Four particles with a logarithmic potential in one dimension: the lowest level of each permutation symmetry

Four particles of equal mass move in the one-dimensional continuum at zero total momentum, with H = Σpᵢ²/2m + Σv(rᵢⱼ) over 6 pairs and v(r) = ln r. Units are ħ = m = 1. Functions of their positions are sorted by Young diagrams, from the symmetric [4] to the antisymmetric [1,1,1,1]. Bound the bottom E of the spectrum for each diagram. Which orderings follow?

Bounds and ranges are rounded outwards (lower ends down, upper ends up). Gaps come from the printed numbers.

Pairs. At zero total momentum H is the sum over pairs of ap² + v with a = 2/4 (Hall–Post), so an even pair is above that operator's lowest even level, and an odd pair above its lowest odd one. These are at least −0.8765 and 0.6977. On average, even pairs outnumber odd ones by the diagram's content, Σ(column − row).
Stars. H is also half the sum, over each choice of a central particle, of the others moving independently around it in ap² + v with a = 1/3 (Lévy-Leblond). They must fill its levels as if each column of the diagram were one kind of fermion. Let Fₙ be the sum of the lowest n, and F′ₙ the same for particles that must vanish at the centre, which see each odd level twice. A column of length n then contributes [(4 − n)Fₙ + nF′ₙ₋₁]/2. The lowest states are at or above −1.0792, 0.4950, 0.9087 and 1.2981.
diagram | content | even, odd pairs | pairs: E ≥ | star sum | stars: E ≥
[4] | 6 | 6, 0 | −5.259 | 6 F₁ | −6.476
[3,1] | 2 | 4, 2 | −2.111 | F₂ + F′₁ + 3 F₁ | −3.327
[2,2] | 0 | 3, 3 | −0.537 | 2 F₂ + 2 F′₁ | −0.179
[2,1,1] | −2 | 2, 4 | 1.037 | 0.5 F₃ + 1.5 F′₂ + 1.5 F₁ | 0.028
[1,1,1,1] | −6 | 0, 6 | 4.186 | 2 F′₃ | 4.576
Stars beat pairs for [2,2] and [1,1,1,1].

Upper bounds come from one determinant for each column, a product that has exactly that symmetry because the columns fill nested sets of oscillator orbitals, the lowest being exp(−r²/2s). With Q quanta, their internal kinetic energy is (Q + 1.5)/2s, and their potential energy is a sum of Talmi integrals Iₖ, the means of v in the densities r²ᵏ exp(−r²/2s). As v is concave in r², any tangent α + λr² lies above it, and that solvable problem bounds E from the same side (envelope theory). The gap to the best lower bound is relative to the trial state's kinetic energy.
diagram | Q | ⟨V⟩ | s | E ≤ | envelope: E ≤ | gap
[4] | 0 | 6I₀ | 0.25 | −4.969 | −1.158 | 9.7%
[3,1] | 1 | 4I₀ + 2I₁ | 0.417 | −1.437 | 1.907 | 22%
[2,2] | 2 | (11/4)I₀ + (5/2)I₁ + (3/4)I₂ | 0.583 | 1.072 | 3.925 | 42%
[2,1,1] | 3 | (15/8)I₀ + (33/8)I₁ − (15/8)I₂ + (15/8)I₃ | 0.75 | 2.826 | 5.433 | 60%
[1,1,1,1] | 6 | (475/64)I₁ − (159/16)I₂ + (465/32)I₃ − (175/16)I₄ + (315/64)I₅ | 1.25 | 6.776 | 8.498 | 73%

What follows. The bounds order 9 of the 10 pairs of diagrams, through chains of these steps: [4] is below [3,1]; [3,1] is below [2,2] and [2,1,1]; [2,2] and [2,1,1] are below [1,1,1,1]. The step from [4] to [3,1] costs between 2.85 and 3.83.